Contact forces on a line: energy bounds for ABC with masses 2 : 1 : 3

Particles on a continuous line, at zero total momentum, have H = Σpᵢ²/2mᵢ − Σgᵢⱼ δ(xᵢ − xⱼ), with ħ = 1, masses m_A = 2, m_B = 1 and m_C = 3, and couplings g_AC = 4, g_BC = 1 and g_AB = 1, 2 or 5. Bound the bottom E of the spectrum of ABC, and test its stability.

Bounds given as decimals are rounded outwards (lower ones down, upper ones up), and decimal values of ε down. Percentages come from the printed numbers.

Pairs. If the kinetic energy is shared out as Σaᵢⱼpᵢⱼ², with pᵢⱼ conjugate to xᵢ − xⱼ, each attractive pair contributes at least −g²/4a. With μ the reduced mass, the naive a = 1/(4μ) drops the pairs' overall motion, and Hall and Post's a = (mᵢ + mⱼ)/(2μΣm) does not. Their optimized version also mixes spectators' momenta into each pᵢⱼ (particles are numbered alphabetically). Percentages are gaps to the best upper bound, relative to its size.
For g_AB = 1, the attractive pairs AB, AC and BC get a = (3/8, 5/24, 1/3) and E ≥ −2/3 − 96/5 − 3/4 = −1237/60 (87%), or a = (3/8, 25/72, 4/9) and E ≥ −2/3 − 288/25 − 9/16 ≥ −12.75 (16%). With p₁₂ = (p₁ − p₂)/2 + (25/57)p₃, p₁₃ = (p₁ − p₃)/2 − (1/12)p₂ and p₂₃ = (p₂ − p₃)/2 − (51/112)p₁, the shares can be a = (0.3373, 0.4148, 0.2974), rounded down, and E ≥ −11.23 (1.8%).
For g_AB = 2, the attractive pairs AB, AC and BC get a = (3/8, 5/24, 1/3) and E ≥ −8/3 − 96/5 − 3/4 = −1357/60 (79%), or a = (3/8, 25/72, 4/9) and E ≥ −8/3 − 288/25 − 9/16 ≥ −14.75 (17%). With p₁₂ = (p₁ − p₂)/2 + (7/18)p₃, p₁₃ = (p₁ − p₃)/2 − (1/26)p₂ and p₂₃ = (p₂ − p₃)/2 − (25/62)p₁, the shares can be a = (0.4462, 0.4090, 0.2269), rounded down, and E ≥ −13.13 (3.8%).
For g_AB = 5, the attractive pairs AB, AC and BC get a = (3/8, 5/24, 1/3) and E ≥ −50/3 − 96/5 − 3/4 = −2197/60 (74%), or a = (3/8, 25/72, 4/9) and E ≥ −50/3 − 288/25 − 9/16 ≥ −28.75 (36%). With p₁₂ = (p₁ − p₂)/2 + (2/7)p₃, p₁₃ = (p₁ − p₃)/2 + (1/8)p₂ and p₂₃ = (p₂ − p₃)/2 − (3/16)p₁, the shares can be a = (0.6373, 0.3750, 0.1266), rounded down, and E ≥ −22.45 (6.4%).

Orderings. Cut space into the orderings of the particles, and split each contact's g into shares y and y′ for the two orderings that meet there. In one ordering, give the particles numbers u that step up by y from left to right. Completing the squares |∂ᵢΨ + 2mᵢuᵢΨ|², with Σmu shifted to 0, absorbs those shares and leaves the energy ε = −2[Σmu² − (Σmu)²/Σm], so E ≥ min ε. One choice is y = g/2. Another is Barta's, 2mᵢuᵢ = −∂ᵢ ln ψ for ψ = exp(−Σκᵢⱼ|xᵢ − xⱼ|) with κ = μg, and then ε is ψ's local energy. Mirror images are counted together.
For g_AB = 1, κ = 2/3 (AB), 24/5 (AC) and 3/4 (BC).
ordering | ε for y = g/2 | 2mu from ψ | its ε
ABC | −29/12 | −82/15, −1/12, 111/20 | −12.61
ACB | −149/12 | −82/15, 81/20, 17/12 | −269/24
BAC | −173/12 | −17/12, −62/15, 111/20 | −10.41
Halving is limited by BAC, where u = (0, 1/2, 5/2) and E ≥ −2[77/4 − (17/2)²/6] = −173/12 (31%). Barta's choice is limited by ABC, and gives E ≥ −12.61 (14%).
For g_AB = 2, κ = 4/3 (AB), 24/5 (AC) and 3/4 (BC).
ordering | ε for y = g/2 | 2mu from ψ | its ε
ABC | −65/12 | −92/15, 7/12, 111/20 | −353/24
ACB | −149/12 | −92/15, 81/20, 25/12 | −14.31
BAC | −53/3 | −25/12, −52/15, 111/20 | −10.31
Halving is limited by BAC, where u = (0, 1, 3) and E ≥ −2[29 − 11²/6] = −53/3 (40%). Barta's choice is limited by ABC, and gives E ≥ −353/24 (16%).
For g_AB = 5, κ = 10/3 (AB), 24/5 (AC) and 3/4 (BC).
ordering | ε for y = g/2 | 2mu from ψ | its ε
ABC | −269/12 | −122/15, 31/12, 111/20 | −25.01
ACB | −149/12 | −122/15, 81/20, 49/12 | −27.61
BAC | −389/12 | −49/12, −22/15, 111/20 | −14.01
Halving is limited by BAC, where u = (0, 5/2, 9/2) and E ≥ −2[293/4 − (37/2)²/6] = −389/12 (54%). Barta's choice is limited by ACB, and gives E ≥ −27.61 (31%).

Best shares. Maximizing min ε, with y + y′ ≥ g at each contact, is a convex problem, whose solution is rounded here. The last column compares its multipliers with the orderings' probabilities in the best one-term trial state, each rounded so that they add up to 1. For g_AB = 1:
ordering | y | ε | probability
ABC | 1.248, 0.895 | −11.03 | 0.130 / 0.120
ACB | 2.007, 0.105 | −11.05 | 0.447 / 0.448
BAC | −0.248, 1.993 | −11.04 | 0.423 / 0.432
So E ≥ −11.05, and with six decimals in y, E ≥ −11.0342 (0.057%, 0.05 s).
For g_AB = 2:
ordering | y | ε | probability
ABC | 1.702, 0.58 | −12.69 | 0.172 / 0.158
ACB | 2.053, 0.42 | −12.69 | 0.427 / 0.417
BAC | 0.298, 1.947 | −12.69 | 0.401 / 0.425
So E ≥ −12.69, and with six decimals in y, E ≥ −12.683 (0.28%, 0.01 s).
For g_AB = 5:
ordering | y | ε | probability
ABC | 2.99, −0.23 | −21.25 | 0.252 / 0.239
ACB | 2.37, 1.23 | −21.39 | 0.368 / 0.333
BAC | 2.01, 1.63 | −21.26 | 0.380 / 0.428
So E ≥ −21.39, and with six decimals in y, E ≥ −21.31 (1.0%, 0.02 s).

Upper bounds. The state exp(−Σ c × gap between neighbours) is continuous if each rate c depends only on the two groups that the gap separates, and an ordering then has weight Π1/c, as does its mirror image.
For g_AB = 1, ψ has c = 82/15 (A|BC), 17/12 (B|AC) and 111/20 (C|AB), and the weighted mean of its unrounded ε gives E ≤ −11.01. Rates (5.4, 1.5, 5.6) give −11.0242, and a sum of six such terms gives −11.0279 (0.5 s).
For g_AB = 2, ψ has c = 92/15 (A|BC), 25/12 (B|AC) and 111/20 (C|AB), and the weighted mean of its unrounded ε gives E ≤ −12.58. Rates (5.9, 2.2, 5.8) give −12.625, and a sum of six such terms gives −12.647 (0.6 s).
For g_AB = 5, ψ has c = 122/15 (A|BC), 49/12 (B|AC) and 111/20 (C|AB), and the weighted mean of its unrounded ε gives E ≤ −20.78. Rates (7.7, 4.3, 6) give −20.97, and a sum of six such terms gives −21.10 (0.9 s).

Result. The same method bounds the fragments, whose energies are the break-up thresholds. For g_AB = 1, −11.0342 ≤ E ≤ −11.0279. The thresholds obey E(AC) ≥ −48/5, E(BC) ≥ −3/8 and E(AB) ≥ −1/3, so ABC is stable by at least 1.4. For g_AB = 2, −12.683 ≤ E ≤ −12.647. The thresholds obey E(AC) ≥ −48/5, E(AB) ≥ −4/3 and E(BC) ≥ −3/8, so ABC is stable by at least 3.0. For g_AB = 5, −21.31 ≤ E ≤ −21.10. The thresholds obey E(AC) ≥ −48/5, E(AB) ≥ −25/3 and E(BC) ≥ −3/8, so ABC is stable by at least 11.